Moment hierarchy for the spin-2 Heisenberg model on a five-coordinated tetragonal net, J = (1, 1, 1)

Spins 2 sit on an infinite five-coordinated tetragonal net. Its 3D cell has four sites (A1 to A4), and A4(0,0,−2) is A4 shifted by (0,0,−2) cells. Each cell's ten bonds form three symmetry classes:
class 1, J₁ = 1: A1–A3, A1–A4(0,0,−2), A2–A3(0,0,−2), A2–A4 (making chains)
class 2, J₂ = 1: A1–A2, A3–A4 (making dimers)
class 3, J₃ = 1: A1–A2(0,−1,0), A1–A2(0,−1,−1), A3–A4(−1,0,0), A3–A4(−1,0,1) (making chains)
H = Σ J Sᵢ·Sⱼ counts each bond once, with ħ = 1. Bound the ground-state energy per site, e.

Bounds and proved ranges are rounded outwards (lower ends down, upper ends up), and a tiny safety margin can shift even round values. Gaps and percentages come from the printed numbers.

Let c₁, c₂, c₃ be the means of ⟨S·S⟩ over each class. Then e = c₁ + 0.5 c₂ + c₃. Squares give a first bound. Their four-spin terms cancel by S×S = iS, and an unbonded pair is given its extreme S·S.
Let S be A1's spin, and L₁ the sum over A3, A4(0,0,−2), L₂ the spin of A2 and L₃ the sum over A2(0,−1,0), A2(0,−1,−1). For U = −11S − 2L₁ − 2L₂ − 2L₃ + iS×(L₁ + L₂ + L₃) and V = 22 + S·(L₁ + L₂ + L₃),
  0 ≤ U†·U + V² = 1210 + 105S·L₁ + 105S·L₂ + 105S·L₃ + 10L₁² + 20L₁·L₂ + 20L₁·L₃ + 10L₂² + 20L₂·L₃ + 10L₃².
On average S·L₁ = 2c₁, S·L₂ = c₂, S·L₃ = 2c₃, L₁² ≤ 20, L₁·L₂ ≤ 8, L₁·L₃ ≤ 16, L₂² = 6, L₂·L₃ ≤ 8 and L₃² ≤ 20, so 210c₁ + 105c₂ + 210c₃ ≥ −2310.
Multiplying by 0.004762 gives e ≥ −11.00022 + R, with the remainder R = −0.00002 c₁ − 0.00001 c₂ − 0.00002 c₃. Since c₁ ≤ 4, c₂ ≤ 4 and c₃ ≤ 4, R ≥ −0.0002. So e ≥ −11.0005.

Any state bounds e from above. These repeat a unit along the given cell vectors, perhaps with commuting or disjoint gates on top, so that interval arithmetic can evaluate them on the infinite lattice.
optimized unit | repeated by | e ≤
16 unentangled spins | (1,0,0) (0,1,0) (0,0,4) | −8.3245
16 spins with 40 commuting gates exp(−iθSᶻSᶻ), one a bond, in local axes | (1,0,0) (0,1,0) (0,0,4) | −8.8504
two 6-site and one 4-site cluster | (1,0,0) (0,1,0) (0,0,4) | −8.5673
two 6-site and one 4-site cluster joined by eight 2-site gates | (1,0,0) (0,1,0) (0,0,4) | −8.6643

The matrix ⟨P†Q⟩ over any list of operators is positive semidefinite in every state. A ground state averaged over symmetries keeps its energy, so entries can be equated under translations and 8 point operations, and many vanish or coincide by spin symmetries and time reversal. Optimizing over the remaining entries, or moments, is a semidefinite program, whose dual certificate is verified in interval arithmetic. The list is centred on A1, with 1 included, and reach is the sum of an operator's sites' distances from the centre, in bonds. For example, with A1, A3, A2 as sites 0 to 2, the matrix's real part, summed over components, includes
P \ Q | S₀ | S₁ | S₂ | iS₀×S₁ | iS₀×S₂
S₀ | 6 | c₁ | c₂ | −c₁ | −c₂
S₁ | c₁ | 6 | ⟨S₁·S₂⟩ | c₁ | 0
S₂ | c₂ | ⟨S₁·S₂⟩ | 6 | 0 | c₂
iS₀×S₁ | −c₁ | c₁ | 0 | 36 − c₁ − ⟨(S₀·S₁)²⟩ | 6⟨S₁·S₂⟩ − Re⟨(S₀·S₁)(S₀·S₂)⟩
iS₀×S₂ | −c₂ | 0 | c₂ | 6⟨S₁·S₂⟩ − Re⟨(S₀·S₁)(S₀·S₂)⟩ | 36 − c₂ − ⟨(S₀·S₂)²⟩

rung | operators added (how many) | moments | e ≥ | relative gap to −8.8504 | uncertified c₁, c₂, c₃ | seconds
1 | Sᵢ to reach 1 (6) | 9 | −15.0001 | 69% | −6.00, −6.00, −6.00 | <0.1
2 | Sᵢ to reach 2 (24) | 66 | −13.5611 | 53% | −5.73, −6.00, −4.83 | <0.1
3 | Sᵢ·Sⱼ on bonds to reach 3 (25) | 175 | −13.5611 | 53% | −5.73, −6.00, −4.83 | <0.1
4 | Sᵢ×Sⱼ on bonds to reach 3 (25) | 372 | −10.0487 | 14% | −4.20, −4.40, −3.65 | 0.2
5 | rank-2 SᵢSⱼ on bonds to reach 3 (25) | 372 | −10.0473 | 14% | −4.20, −4.40, −3.65 | 0.2
6 | products of spins two steps apart to reach 2 (84) | 1242 | −9.8799 | 12% | −4.14, −4.33, −3.57 | 2
7 | three-spin products to reach 2 (40) | 1310 | −9.8647 | 11% | −4.14, −4.33, −3.56 | 2
8 | Sᵢ to reach 4 (195) | 3867 | −9.7630 | 10% | −4.11, −4.30, −3.50 | 20
Rank 2 is the symmetric traceless part of the tensor product, and pairs two steps apart get all three products. Three-spin products live on connected triples, as Sᵢ(Sⱼ·Sₖ) and Sᵢ·(Sⱼ×Sₖ). The levels of a two-arm star require 2c₁ ≥ −10, but rungs 1, 2 and 3 have −12.00, −11.46 and −11.46. Rung 4 has −8.40.

Starting from rung 7's −9.8647, each group of operators is either dropped or extended by one shell, and the extensions' gains were used to choose rung 8:
operators | e ≥ if dropped | next reach (how many) | moments | e ≥ if extended
Sᵢ | −10.1947 | 3 (79) | 1875 | −9.7968
Sᵢ·Sⱼ on bonds | −9.8979 | 5 (95) | 2392 | −9.8629
Sᵢ×Sⱼ on bonds | −10.0122 | not run | – | –
rank-2 SᵢSⱼ on bonds | −9.8647 | not run | – | –
products of spins two steps apart | −9.9805 | not run | – | –
three-spin products | −9.8799 | 3 (120) | 2215 | −9.8418
Dropping Sᵢ costs most, 0.33 or 33% of that rung's gap. Of the extensions that were run, that of Sᵢ gains most, 0.0679 or 6.7% of that rung's gap. Adding Sᵢ×Sⱼ on bonds gained 3.5124 at first, but only 0.1475 of that is lost by dropping them now.

Rung 8 raises the −11.0005 worked out above to −9.7630, with a separate certificate that isn't printed. So −9.7630 ≤ e ≤ −8.8504, which is 0.5259 to 1.4385 below the unentangled state's −8.3245. Minimizing and maximizing a mean under rung 7 and e ≤ −8.8504 bounds it too.
symmetry-averaged mean | rung 8, uncertified | best trial state | proved range
c₁ | −4.106 | −4.138 | −4.778 to −2.290
c₂ | −4.303 | −4.033 | −5.361 to −1.283
c₃ | −3.505 | −2.696 | −4.490 to −2.026
S·S on A1–A1(0,0,1) (2 steps) | 1.199 | not run | −1.637 to 3.393
S·S on A1–A4 (2 steps) | 3.662 | not run | ≥ 0.830
S·S on A1–A3(0,0,−1) (3 steps) | −0.019 | not run | −1.950 to 1.393
S·S on A1–A2(0,0,1) (3 steps) | −1.139 | not run | not run
S·S on A1–A4(0,0,1) (4 steps) | 2.159 | not run | not run

At other values of J₃, rung 7 and a state with commuting gates, its repeating unit and angles chosen afresh for each row, give these bounds, beside the rung's uncertified means:
J₃ | e ≥ | e ≤ | relative gap | c₁ | c₂ | c₃ | S·S on A1–A1(0,0,1)
0.25 | −7.4428 | −7.0159 | 6.1% | −4.48 | −4.54 | −2.80 | 0.37
0.5 | −8.1858 | −7.5784 | 8.0% | −4.39 | −4.47 | −3.12 | 0.69
0.75 | −8.9984 | −8.1937 | 9.8% | −4.27 | −4.41 | −3.37 | 1.00
1.25 | −10.7736 | −9.5392 | 13% | −4.00 | −4.26 | −3.71 | 1.51
1.5 | −11.7179 | −10.2532 | 14% | −3.86 | −4.19 | −3.84 | 1.73
2 | −13.6929 | −11.7368 | 17% | −3.57 | −4.05 | −4.05 | 2.10